Is there a gap in a four-state chain with the moves 02 ↔ 31, 11 ↔ 22 and 20 ↔ 21?

Each site of an infinite chain has the states |0⟩, |1⟩, |2⟩, |3⟩, and H = Σhᵢ, where hᵢ acts on 2 consecutive sites as P₁ + P₂ + P₃ + 2P₄, with orthogonal projectors on
P₁: 2|02⟩ + |31⟩
P₂: 3|11⟩ − 2|22⟩
P₃: |20⟩ − |21⟩
P₄: the span of |12⟩, |30⟩
Bound Δ, the infimum of the positive spectrum over all finite defects and domain walls between zero-energy states.

All bounds are rounded outwards (lower ones down, upper ones up). The percentage width comes from the printed bounds.

Up to period 3, the repeating patterns on which no term acts are 0, 3, 01, 23, 001 and 233.

Upper bounds. H maps a finite defect in such patterns only to other shapes and positions of it, and any positive level among these is at least Δ. A search of hundreds of defects for low levels gave these examples:
- …333 202 333…, …333 212 333… and …333 231 333… form a closed class, which stays in place. On it 10H = [[13,−5,4], [−5,25,0], [4,0,2]]. Here the lowest level is at most 0.05943, a root of 5x³ − 20x² + 18x − 1.
- …333 10 333…, …333 020 333…, …333 021 333…, …333 11 333… and …333 22 333… form a closed class, which stays in place. On it 130H = [[26,52,0,0,0], [52,429,−65,0,0], [0,−65,429,52,0], [0,0,52,116,−60], [0,0,0,−60,40]]. Here the lowest level is at most 0.04144.
- …000 2020 333… belongs to a closed class of 23 shapes, which stays in place. Here the lowest level is at most 0.006600.

On 3 sites, h₁+h₂ splits the strings on which it acts into connected classes. Those with the lowest nonzero levels are:
002 031 (and 6 more with this spectrum): [[4,2], [2,1]]/5, eigenvalues 0, 1
011 022 312: [[45,−30,0], [−30,72,26], [0,26,143]]/65, characteristic polynomial 65x³ − 260x² + 283x − 72, eigenvalues 0.367, 1.29, 2.34
020 021 310 311 322: [[169,−65,52,0,0], [−65,169,0,52,0], [52,0,26,0,0], [0,52,0,116,−60], [0,0,0,−60,40]]/130, characteristic polynomial x(325x⁴ − 1300x³ + 1645x² − 690x + 38), eigenvalues 0, 0.0645, 0.748, 1.25, 1.94
110 111 122 220 221: [[18,0,0,−12,0], [0,36,−12,0,−12], [0,−12,60,0,0], [−12,0,0,21,−13], [0,−12,0,−13,21]]/26, characteristic polynomial 2197x⁵ − 13182x⁴ + 27677x³ − 24180x² + 7650x − 324, eigenvalues 0.0497, 0.601, 1.21, 1.62, …
112 201 211 222: [[70,0,0,−12], [0,13,−13,0], [0,−13,31,−12], [−12,0,−12,16]]/26, characteristic polynomial 338x⁴ − 1690x³ + 2425x² − 983x + 72, eigenvalues 0.0934, 0.510, 1.60, 2.80
202 212 231: [[13,−5,4], [−5,25,0], [4,0,2]]/10, characteristic polynomial 5x³ − 20x² + 18x − 1, eigenvalues 0.0594, 1.25, 2.69
302 331: [[14,2], [2,1]]/5, characteristic polynomial 5x² − 15x + 2, eigenvalues (15 − √185)/10, (15 + √185)/10

Lower bounds. Let εₘ be the least nonzero level of m consecutive terms with open ends. Terms more than 1 apart commute, so their products are ≥ 0, and ‖h‖ ≤ 2. Squaring the block and adding its translates, as Knabe did, then gives Δ ≥ (mεₘ − 2)/(m − 1), which no length below makes positive. More flexibly, a semidefinite program makes Σᵢⱼhᵢhⱼ/(m − |i − j|) − γΣhᵢ/m + Y⊗1 − 1⊗Y ≥ 0 on the block, where Y acts on the excited states of m − 1 terms, within each class of strings that they connect. Over all translates Y cancels and only distant products are missing, so H² ≥ γH and Δ ≥ γ.
m | largest matrix | εₘ ≥ | in the class of | unknowns in Y | γ | seconds
2 | 5 | 0.0497 | 110 | 5 | fails (≈ −1.0) | 0.03
3 | 14 | 0.0132 | 0202 | 69 | fails (≈ −0.11) | 0.1
4 | 41 | 0.00659 | 02020 | 617 | fails (≈ −0.014) | 0.8
5 | 126 | 0.00659 | 002020 | 5683 | 0.00276 | 57

What mattered at m = 5. Each version of that inequality is limited by a worst block state (uncertified), whose products at distance 0, 1, … add up to about the best γ, in units of its energy. With Y = 0 it has 15, 20, 37, 26, 2% of its energy on successive terms (averaged over degenerate states), whereas Y forces equal shares.
version | % of its energy in the leading parts of h | products by distance | γ
Y = 0 | P₃: 53, P₁: 28, P₄: 16, P₂: 3 | 1.160, −1.418, 0.010, ≈0, ≈0 | none
no products beyond distance 1 | P₃: 53, P₁: 31, P₄: 13, P₂: 3 | 1.128, −1.483 | none
full | P₃: 55, P₁: 29, P₄: 9, P₂: 7 | 1.0872, −1.2093, 0.1223, 0.0023, 0.0001 | 0.00276

So 0.00276 ≤ Δ ≤ 0.006600, a width of 58% of the upper bound.